Zero-point energy of ⁹Be¹⁶O from local energies

The ¹Σ⁺ state of ⁹Be¹⁶O, not rotating, is modelled in cm⁻¹ on the whole line by

H = −11.7 d²/dx² + V, V = 43860y² − 300y³ + 3400y⁴, y = 1 − e⁻ˣ < 1.

Here x = 2(r − 1.346) for a bond length r in Å, and the reduced mass 5.7643 u gives the kinetic coefficient K = 11.7. V was fitted to CCSD(T)/def2-TZVPP energies from 1.12 to 1.70 Å (rms error 40 cm⁻¹ about its unrounded minimum) and made to keep a single well outside that range; the rounded numbers define H.

Enclose the lowest eigenvalue E₀, and test the spectroscopic formulas for ⁹Be¹⁶O against it. All claims are about this model, not about experiment.

Bounds, including any figure marked "at least", are rounded outwards (lower ones down, upper ones up). Slacks and percentages come from the printed numbers.

Expanding, V = 43860(x² − 1.007x³ + 0.6711x⁴ + …). Perturbation theory then gives levels Y₀₀ + ωₑ(v + ½) − ωₑxₑ(v + ½)², with ωₑ = 2√(11.7·43860) = 1432.70653, ωₑxₑ = 10.46060 and Dunham's constant Y₀₀ = 0.35000.

A Morse curve D(y − η)² has levels (2v + 1)√(KD)(1 − η) − K(v + ½)². With D = 43906 and η = 2.7×10⁻⁵, V minus that curve is about −3.201×10⁻⁵ + 2.371y − 46y² − 300y³ + 3400y⁴, which is at least −0.21 (lowest at y = −0.069). So

E₀ ≥ √(11.7·43906)·0.999973 − 11.7/4 − 0.21 ≥ 713.57.

For A = d/dx + W(y), H = K A†A + U with U = V − KW² + K(1 − y)dW/dy, so E₀ ≥ min U. A linear W repeats the Morse comparison. A term wy² in W would cancel the −300y³ at w ≈ −0.209, and keeps U bounded below for |w| < √(3400/11.7) = 17.0. Take

W = −0.5034 + 61.27y − 0.21y²,
U ≈ 713.894 − 0.03936y − 59.51y² + 1.081y³ + 3399y⁴.

U has minima 713.636 at y = −0.094 and 713.631 at y = 0.094, so E₀ ≥ 713.63. That removes 12% of the Morse bound's slack. It is still 0.45 under the best upper bound below, 714.082770. In an uncertified grid solution the discarded K⟨A†A⟩ accounts for 0.00076 cm⁻¹, and the rest is the mean of U above the bound.

From above, take φ = exp(−60.8x − 61.3e⁻ˣ). Integrating by parts, 122.6⟨yⁿ⁺¹⟩ = (1 − n)⟨yⁿ⟩ + n⟨yⁿ⁻¹⟩, so ⟨y⟩ = 0.008157, ⟨y²⟩ = 0.00815660685, ⟨y³⟩ = 6.6530×10⁻⁵ and ⟨y⁴⟩ = 0.000198505. The kinetic energy is 11.7·60.8/2, and

E₀ ≤ ⟨H⟩ ≈ 355.680000 + 357.748777 − 0.019959 + 0.674918, at most 714.08374.

The local energy Hφ/φ ≈ 714.28 − 105y² − 300y³ + 3400y⁴ has variance σ² = 3.4863. Also V ≥ 44000y² − 3, which puts E₁ above 2123. Temple's inequality, E₀ ≥ ⟨H⟩ − σ²/(E₁ − ⟨H⟩), then lowers ⟨H⟩ by 3.4863/(2123 − 714.08374) ≈ 0.002474, to E₀ ≥ 714.08126.

Now multiply φ by a polynomial F(y). Any positive ψ gives Barta's bound E₀ ≥ min Hψ/ψ, which is the factorization with W = −ψ′/ψ; a linear program chooses F for it. Temple's bound uses the F of lowest energy (Ritz's). Each slack is the distance below 714.082770, relative to the anharmonic shift |E₀ − ωₑ/2| = 2.27.

degree ≤ | Barta | slack | Temple | slack | Ritz (upper) | time
0 | 712.5 | 70% | 714.08126 | 0.067% | 714.08374 | 200 ms
2 | 713.55 | 23% | 714.0817 | 0.047% | 714.08309 | 400 ms
4 | 713.66 | 19% | 714.082746 | 0.0011% | 714.082776 | 500 ms
6 | 714.0736 | 0.40% | 714.082769 | 4.4×10⁻⁵% | 714.082770 | 700 ms
8 | 714.08200 | 0.034% | 714.082769 | 4.4×10⁻⁵% | 714.082770 | 0.96 s

Barta's certificate for degree ≤ 4 is F = 1 + 0.0038y + 0.02y² + 0.098y³ + 0.02y⁴. Its local energy dips to 713.674 at y = −0.088 and 713.664 at y = 0.079, while φ has an rms width of 0.090 in y. Sturm's theorem shows that neither F nor (H − 713.66)(Fφ)/φ has a root with y ≤ 1.

Barta's bound passes Temple's for φ alone at degree 8. For ⁹Be¹⁶O the best enclosure is 714.082769 ≤ E₀ ≤ 714.082770 cm⁻¹. Hence ωₑ/2 = 716.35 is too high by at least 2.2, ωₑ/2 − ωₑxₑ/4 = 713.738 is too low by at least 0.34 and ωₑ/2 − ωₑxₑ/4 + Y₀₀ = 714.08812 is too high by at least 0.0053.

Gaps and ratios use the printed bounds unless stated. Intermediate decimals and uncertified values are each rounded from full precision, but the tested formulas use the printed constants. The final lower bound is the table's at degree 6, and the worked certificates are lower rungs.